Bound states of a network with ten attractive vertices and four leads

The wires are AD, DE, EH, HJ, HK of length 1; AB, AC of length 2; BE, CF, FG, FI of length 3. Half-infinite leads start at A, F, I and J. A continuous ψ has the energy ∫ψ′² + Σαψ(vertex)², with α = −3/2 at A, C, H, I and J; α = −1 at K; α = −1/2 at B, D, F and G; α = 0 at E. Count the levels λ = −κ² below the continuum, and bound them.

Bounds on λ and κ are rounded outwards (lower ones down, upper ones up), and for the supersolution κ coth κℓ is rounded down and κ/sinh κℓ up. Percentages and factors come from the printed bounds, and are rounded up.

For given vertex values, named after the vertices, the least energy is approached with ψ linear on the wires and nearly constant on the leads:

A²/2 + B²/3 − 2C²/3 + 3D²/2 + 7E²/3 + F²/2 − G²/6 + 3H²/2 − 7I²/6 − J²/2 − AB − AC − 2AD − 2BE/3 − 2CF/3 − 2DE − 2EH − 2FG/3 − 2FI/3 − 2HJ − 2HK
= −(1/6)(G + 2F)² − (7/6)(I + 2F/7)² + (53/42)(F − 14C/53)² − (40/53)(C + 53A/80)² − (1/2)(J + 2H)² + (133/160)(A − 80B/133 − 160D/133)² + (13/399)(B − 240D/13 − 133E/13)² − (281/26)(D + 186E/281)² + (1028/281)(E − 281H/1028)² + (3317/1028)(H − 1028K/3317)² − (1028/3317)K².

With six negative squares, there are exactly six negative levels.

Cutting every wire at its midpoint lowers all levels, and forcing ψ = 0 at a vertex's neighbours raises the lowest. Either way, each attractive vertex is left at the centre of a star, whose κ solves one equation.

vertex | cut star | pinned star
A | κ[1 + tanh(κ/2) + 2 tanh(κ)] = 3/2, κ ≤ 0.623 | unbound: Σ1/ℓ = 2 ≥ 3/2
B | κ[tanh(κ) + tanh(3κ/2)] = 1/2, κ ≤ 0.475 | unbound: Σ1/ℓ = 5/6 ≥ 1/2
C | κ[tanh(κ) + tanh(3κ/2)] = 3/2, κ ≤ 0.93 | κ[coth(2κ) + coth(3κ)] = 3/2, κ ≥ 0.692
D | κ[2 tanh(κ/2)] = 1/2, κ ≤ 0.723 | unbound: Σ1/ℓ = 2 ≥ 1/2
F | κ[1 + 3 tanh(3κ/2)] = 1/2, κ ≤ 0.244 | unbound: Σ1/ℓ = 1 ≥ 1/2
G | κ[tanh(3κ/2)] = 1/2, κ ≤ 0.661 | κ[coth(3κ)] = 1/2, κ ≥ 0.429
H | κ[3 tanh(κ/2)] = 3/2, κ ≤ 1.044 | unbound: Σ1/ℓ = 3 ≥ 3/2
I | κ[1 + tanh(3κ/2)] = 3/2, κ ≤ 0.816 | κ[1 + coth(3κ)] = 3/2, κ ≥ 0.741
J | κ[1 + tanh(κ/2)] = 3/2, κ ≤ 1.021 | κ[1 + coth(κ)] = 3/2, κ ≥ 0.437
K | κ[tanh(κ/2)] = 1, κ ≤ 1.544 | unbound: Σ1/ℓ = 1 ≥ 1

So −2.39 ≤ λ₁ ≤ −0.549.

For given vertex values, the least energy plus κ²∫ψ² is a quadratic form. Its matrix Q has the diagonal α + κ×(leads) + Σκ coth κℓ and the off-diagonals −κ/sinh κℓ. At κ = 1.12, (κ coth κℓ, κ/sinh κℓ) is (1.386, 0.818) for ℓ = 1; (1.145, 0.242) for ℓ = 2; (1.122, 0.078) for ℓ = 3. Rounded down and applied to (1, 1, 1, 3, 6, 1, 1, 24, 1, 20, 51), Q gives

A: 3.296×1 − 0.242×(1 + 1) − 0.818×3 = 0.358
B: 1.767×1 − 0.242×1 − 0.078×6 = 1.057
C: 0.767×1 − 0.242×1 − 0.078×1 = 0.447
D: 2.272×3 − 0.818×(1 + 6) = 1.09
E: 3.894×6 − 0.078×1 − 0.818×(3 + 24) = 1.2
F: 3.986×1 − 0.078×(1 + 1 + 1) = 3.752
G: 0.622×1 − 0.078×1 = 0.544
H: 2.658×24 − 0.818×(6 + 20 + 51) = 0.806
I: 0.742×1 − 0.078×1 = 0.664
J: 1.006×20 − 0.818×24 = 0.488
K: 0.386×51 − 0.818×24 = 0.054

Such a positive vector with no negative row (a supersolution) makes Q positive semidefinite, so λ₁ ≥ −1.2544. In general Q has one negative pivot for each level below −κ². Take the pivots from A to K.

At κ = 1.11 they are 3.26, 1.73, 0.731, 2.05, 3.54, 3.94, 0.611, 2.45, 0.721, 0.716, 0.00011, and at 1.109 the negative one is K's −0.0016, so −1.2321 ≤ λ₁ ≤ −1.2298.
At κ = 0.754 they are 2.10, 1.04, 0.040, 0.805, 1.94, 1.11, 0.248, 1.48, −0.0025, 0.386, 0.126, and at 0.753 the negative ones are I's −0.014 and K's −2.7, so −0.5686 ≤ λ₂ ≤ −0.5670.
At κ = 0.744 they are 2.07, 1.02, 0.021, 0.134, −4.54, 9.68, 0.259, 1.83, 0.0020, −0.164, 1.69, and at 0.743 the negative ones are D's −0.0042, I's −0.00079 and K's −0.19, so −0.5536 ≤ λ₃ ≤ −0.5520.
At κ = 0.476 they are 1.34, 0.537, −0.499, 1.08, 1.55, 1.63, −0.0019, 1.33, 0.068, −1.67, 0.126, and at 0.475 the negative ones are C's −0.50, G's −0.0028, I's −0.11 and J's −0.37, so −0.22658 ≤ λ₄ ≤ −0.22562.
At κ = 0.396 they are 1.15, 0.400, −0.678, 0.861, 0.933, 1.26, −0.079, 0.610, −0.644, −1.61, 0.0012, and at 0.395 the negative ones are C's −0.68, G's −0.080, I's −0.65, J's −1.6 and K's −0.00031, so −0.15682 ≤ λ₅ ≤ −0.15602.
At κ = 0.339 they are 1.03, 0.306, −0.838, 0.661, 0.059, −3.57, −0.037, 20.0, −0.746, −0.167, 0.0056, and at 0.338 the negative ones are C's −0.84, F's −6.7, G's −0.048, I's −0.75, J's −0.19 and K's −0.0048, so −0.11493 ≤ λ₆ ≤ −0.11424.

Against those upper bounds, κ² of the deepest cut stars overstates the binding energies by at most 94%, 93%, 89%, a factor of 3.9, a factor of 4.3 and a factor of 4.6, and the supersolution, with κ set just above the numerical ground state's, overstates the first by at most 2.1%.